Inner projections for two electrons on a 3-sphere

Two electrons on the surface of a 3-sphere in ℝ⁴ have H = −½(∇₁² + ∇₂²) + V, with V = 1/r along the chord r, for unit radius. For a radius of 1 bohr the energy is E hartree. E is the lowest level of symmetry ¹D°, whose states are functions of r times (x₁y₂ − x₂y₁)(z₁ − z₂) + (x₁z₂ − x₂z₁)(y₁ − y₂).

Bounds are rounded outwards (lower ones down, upper ones up). Gaps come from the printed numbers.

Write the state as f(r) times the free state with orbital momenta 1 and 2. On f, H = 11/2 + K + V, and means ⟨…⟩ have the weight r⁶(4 − r²)^(3/2) on [0, 2]. Here Krᵏ = ¼k(k + 10) rᵏ − k(k + 5) rᵏ⁻², so Kr = −6/r + (11/4)r and Kr² = −14 + 6r². Its levels are 0, 6, 14, … ⟨Krᵏ⟩ = 0 and ⟨r⟩ = μ = (16384/3465)/π ≈ 1.505105 give ⟨r⁻¹⟩ = (11/24)μ, ⟨r²⟩ = 7/3, ⟨r³⟩ = (32/13)μ, ⟨r⁴⟩ = 6 and ⟨r⁵⟩ = (256/39)μ.

Schwarz's inequality gives V ≥ |g⟩⟨g|/⟨g²/V⟩ for any g. Choosing g = (K − ε)f makes this weaker repulsion solvable: it lifts as many of K's levels above ε as the quadratic form G = ⟨fg⟩ + ⟨g²/V⟩ has negative directions. Try f = 1 + (1/6)r, with Kf = −1/r + (11/24)r and 1/V = r:
⟨f²⟩ = ⟨1 + (1/3)r + (1/36)r²⟩ = 1 + (1/3)μ + 7/108 = 115/108 + (1/3)μ
⟨f Kf⟩ = ⟨−1/r − 1/6 + (11/24)r + (11/144)r²⟩ = −(11/24)μ − 1/6 + (11/24)μ + 77/432 = 5/432
⟨rf²⟩ = ⟨r + (1/3)r² + (1/36)r³⟩ = μ + 7/9 + (8/117)μ = 7/9 + (125/117)μ
⟨rf Kf⟩ = ⟨−1 − (1/6)r + (11/24)r² + (11/144)r³⟩ = −1 − (1/6)μ + 77/72 + (22/117)μ = 5/72 + (5/234)μ
⟨r(Kf)²⟩ = ⟨1/r − (11/12)r + (121/576)r³⟩ = (11/24)μ − (11/12)μ + (121/234)μ = (55/936)μ.
So G ≈ 0.10002 − 1.7697ε + 2.3858ε², negative from 0.062 to 0.680. Hence E − 11/2 ≥ 0.680. This f has the exact cusp, so (K + V)f = 1/6 + (11/24)r, with mean 0.68723 and variance 0.00514. Temple's bound with the free level 6 is 0.686.

At ε = 0.686, one level must be lifted:
f = 1 + 0.14r − 0.013r²
g = −0.84/r − 0.504 + 0.28896r − 0.069082r²
⟨fg⟩ ≈ ⟨−0.84/r − 0.6216 + 0.22932r − 0.0220756r² − 0.01342796r³ + 0.000898066r⁴⟩ ≈ −0.951785
⟨g²/V⟩ ≈ ⟨0.7056/r + 0.84672 − 0.2314368r − 0.1752139r² + 0.1531325r³ − 0.03992387r⁴ + 0.004772323r⁵⟩ ≈ 0.951244.
G ≈ −0.000541 < 0, so E − 11/2 ≥ 0.686. Bazley's projection on 1, 2, 4, 8 and 16 of K's eigenfunctions gives 0.664, 0.6834, 0.68616, 0.686386 and 0.68639677.

Building f from the first n of 1, r, r², …, with Rayleigh–Ritz in the same, encloses E − 11/2. Gaps are relative to V's shift of this level, about 0.686.
n | lower | upper | gap | time
2 | 0.68616 | 0.68642 | 0.038% | 10 ms
3 | 0.6863928 | 0.6863973 | 0.00066% | 10 ms
4 | 0.68639698 | 0.68639709 | 1.6×10⁻⁵% | 10 ms
6 | 0.68639708608 | 0.68639708617 | 1.3×10⁻⁸% | 20 ms
So 6.18639708608 ≤ E ≤ 6.18639708617.